Bound states of a waveguide junction with three leads

↑ · · · A · ↑
B C D E F G H
· I · J · · ↓

A to J are unit squares. Each arrow continues its row or column to infinity. With hard walls, bound the eigenvalues λₙ of −∇² below the continuum.

Bounds are rounded outwards (lower ones down, upper ones up). Gaps and binding energies come from the printed numbers.

The leads are 1 wide, so the continuum's edge is π² = 9.869604. Hersch's method gives each shared border its own number p, and adds p∫ψ² over that border to the energy on one side and −p∫ψ² on the other, which changes nothing in total. Each piece then separates into intervals with these Robin coefficients at their ends (∞ at walls), and λ₁ is at least the lowest piece's level. The table gives each interval's two coefficients and its ground state, with rounded constants and coordinates measured within the piece, and adds up the exact levels, each rounded down.

piece | x ends: ground state | y ends: ground state | level ≥
A | (∞, ∞): sin(πx) | (−2, ∞): sinh(1.92(1−y)) | 9.86 − 3.67 = 6.19
B | (∞, −0.6): sin(1.05x) | (∞, 1.89): sin(2.27y) | 1.10 + 5.13 = 6.23
C | (0.6, 0.6): cos(1.04x − 0.52) | (2, ∞): sin(2.29(1−y)) | 1.08 + 5.23 = 6.31
D | (−0.6, −1.7): cosh(1.87x − 0.33) | (∞, ∞): sin(πy) | −3.49 + 9.86 = 6.37
E | (1.7, 0): cos(1.03(1−x)) | (2, ∞): sin(2.29(1−y)) | 1.05 + 5.23 = 6.28
F | (0, 1.7): cos(1.03x) | (∞, 2): sin(2.29y) | 1.05 + 5.23 = 6.28
G | (−1.7, −0.5): cosh(1.85(1−x) − 0.28) | (∞, ∞): sin(πy) | −3.44 + 9.86 = 6.42
H | (0.5, ∞): sin(1.84(1−x)) | (1.89, 1.89): cos(1.69y − 0.84) | 3.37 + 2.83 = 6.20
I | (∞, ∞): sin(πx) | (∞, −2): sinh(1.92y) | 9.86 − 3.67 = 6.19
J | (∞, ∞): sin(πx) | (∞, −2): sinh(1.92y) | 9.86 − 3.67 = 6.19

The leads at B and H, with p = −1.89, have π² − 1.89² ≥ 6.29. So λ₁ ≥ 6.19.

Cutting off a lead 1.5 widths down with a Robin wall of coefficient κ leaves a tail that costs at least its threshold minus κ². So λₙ is at least the smaller of that and the cut region's n-th level, which finite elements bound by Lehmann–Goerisch. The same functions, with tails that decay at the rate κ, give upper bounds. Binding is the edge minus the upper bound.

n | κ | lower | upper | binding/edge | gap/binding
1 | 1.619 | 7.24446 | 7.24463 | 26.6% | 0.0065%
2 | 1.464 | 7.72508 | 7.72529 | 21.7% | 0.0098%
3 | 1.366 | 8.00226 | 8.00251 | 18.9% | 0.013%
4 | 0.6246 | 9.47875 | 9.47928 | 3.95% | 0.14%

Neumann cuts at the arrows' tails leave level 5 at or above 10.35, so exactly four levels lie below the edge. The maps give the trial probabilities in percent (uncertified), with the sign of ψ, or ± where both signs matter.

n = 1, with 1% in the leads:
 ·  ·  ·  ·  6  ·  ·
 1  3  5 34 34  6  3
 ·  1  ·  6  ·  ·  ·

n = 2, with 5% in the leads:
  ·   ·   ·   ·  −1   ·   ·
+19 +49  +6  ±1  −4  −2  −4
  ·  +9   ·  <1   ·   ·   ·

n = 3, with 20% in the leads:
  ·   ·   ·   ·  <1   ·   ·
 +2  +3  ±1  −7  −2 +12 +51
  ·  +1   ·  −1   ·   ·   ·

n = 4, with 6% in the leads:
  ·   ·   ·   ·  +9   ·   ·
 +3  ±1 −11 −25 +28  +7  −2
  ·  <1   ·  −8   ·   ·   ·